Two spin-½ fermions in a quartic double well, in one dimension

Two spin-½ fermions (ħ = m = 1) move in the continuum on the whole line, in the potential v(x) = 0.1x⁴ − 0.8x². They have the softened dipolar repulsion w(r) = 2/(r² + 0.5625)^(3/2). E is the lowest singlet, and E′ the lowest triplet.

Bounds, including those on v, orbital energies and Onsager's cost, are rounded outwards (lower ones down, upper ones up). Tabulated gaps come from the printed numbers.

Cutting the line at ±5 with Neumann conditions can only lower E, and v ≥ 42.500 outside. With one or two particles out there, their repulsion dropped and the rest bounded as below, the energy is at least −0.817 + 42.500 = 41.683 or 2 × 42.500 = 85.000. So a lower bound for |x| < 5 holds on the whole line, up to 41.683.

Inside the cuts, orbitals 1 to 3 have energies of at least −0.817, −0.749, 0.307. Dropping w gives E ≥ −2 × 0.817 = −1.634.

Onsager: w is positive definite, so the two particles with countercharges 0.4 and 0.4 at −1.75 and 1.75 have energy ≥ 0, self-terms included. In place of their repulsion, v gains 0.4w(|x + 1.75|) + 0.4w(|x − 1.75|), at a cost of ½(2 + 0.4² + 0.4²)w(0) + 0.16w(3.5) ≤ 5.507. The new levels inside the cuts give E ≥ 2 × 0.215 − 5.507 = −5.077, worse than dropping w.

A preliminary trial state gives E ≤ −1.49. Bazley's inequality w ≥ P[P(w + c)⁻¹P]⁻¹P − c holds for any projection P and shift c > 0. If P keeps the orbital products with energy under the cutoff −1.49 + c, all others stay at or above −1.49, and a finite matrix gives the bound. For the orbitals (1,1) alone, ⟨w⟩ ≈ 1.237 would become 1/0.3702 − 2 ≈ 0.701 at c = 2. The cutoff 0.51 keeps seven singlets and gives −1.497. The final trial state's main configurations in the first eight orbitals have these uncertified weights.
orbitals | energy | in that matrix's lowest state | in the final trial state
(1,1) | −2 × 0.817 = −1.634 | 0.5391 | 0.5381
(2,2) | −2 × 0.749 = −1.498 | 0.4541 | 0.4544
(1,3) | −0.817 + 0.307 = −0.510 | 0.0068 | 0.0069
(3,3) | 2 × 0.307 = 0.614 | left out | 0.0006
all others | – | under 0.0005 | under 0.0005

Rayleigh–Ritz with walls at ±5 gives upper bounds, and gaps are relative to w's effect, 0.138.
c | cutoff | Neumann states | lower | upper | gap | time
2 | 0.51 | 7 | −1.4961 | −1.4939 | 1.6% | 70 ms
7 | 5.51 | 26 | −1.4959159 | −1.4959121 | 0.0028% | 70 ms
15 | 13.51 | 64 | −1.4959156 | −1.4959130 | 0.0019% | 70 ms
At the fixed cutoff 5.51, c = 0.35 gives −1.4959234, c = 3.5 gives −1.4959169, c = 7 gives −1.4959159 and c = 7.7 gives only the omitted states' 5.51 − 7.7 = −2.19. Altogether −1.4959156 ≤ E ≤ −1.4959130. Even without w, the enclosures of the orbital energies would leave a gap of 2.3×10⁻⁶.

The same method encloses the other state.
state | bound without w (inside the cuts) | main orbitals and weight | lower | upper | minus E
lowest triplet | −1.566 | (1,2), over 99% | −1.4948538 | −1.4948478 | [0.0010592, 0.0010678]

Other repulsions give:
w | E | E′ − E
0.2/(r² + 0.5625)^(3/2) | [−1.57701, −1.57700] | [0.01950, 0.01953]
0.5/(r² + 0.5625)^(3/2) | [−1.55444, −1.55443] | [0.00822, 0.00824]
1/(r² + 0.5625)^(3/2) | [−1.53179, −1.53177] | [0.00348, 0.00351]
3/(r² + 0.5625)^(3/2) | [−1.46408, −1.46407] | [0.00041, 0.00043]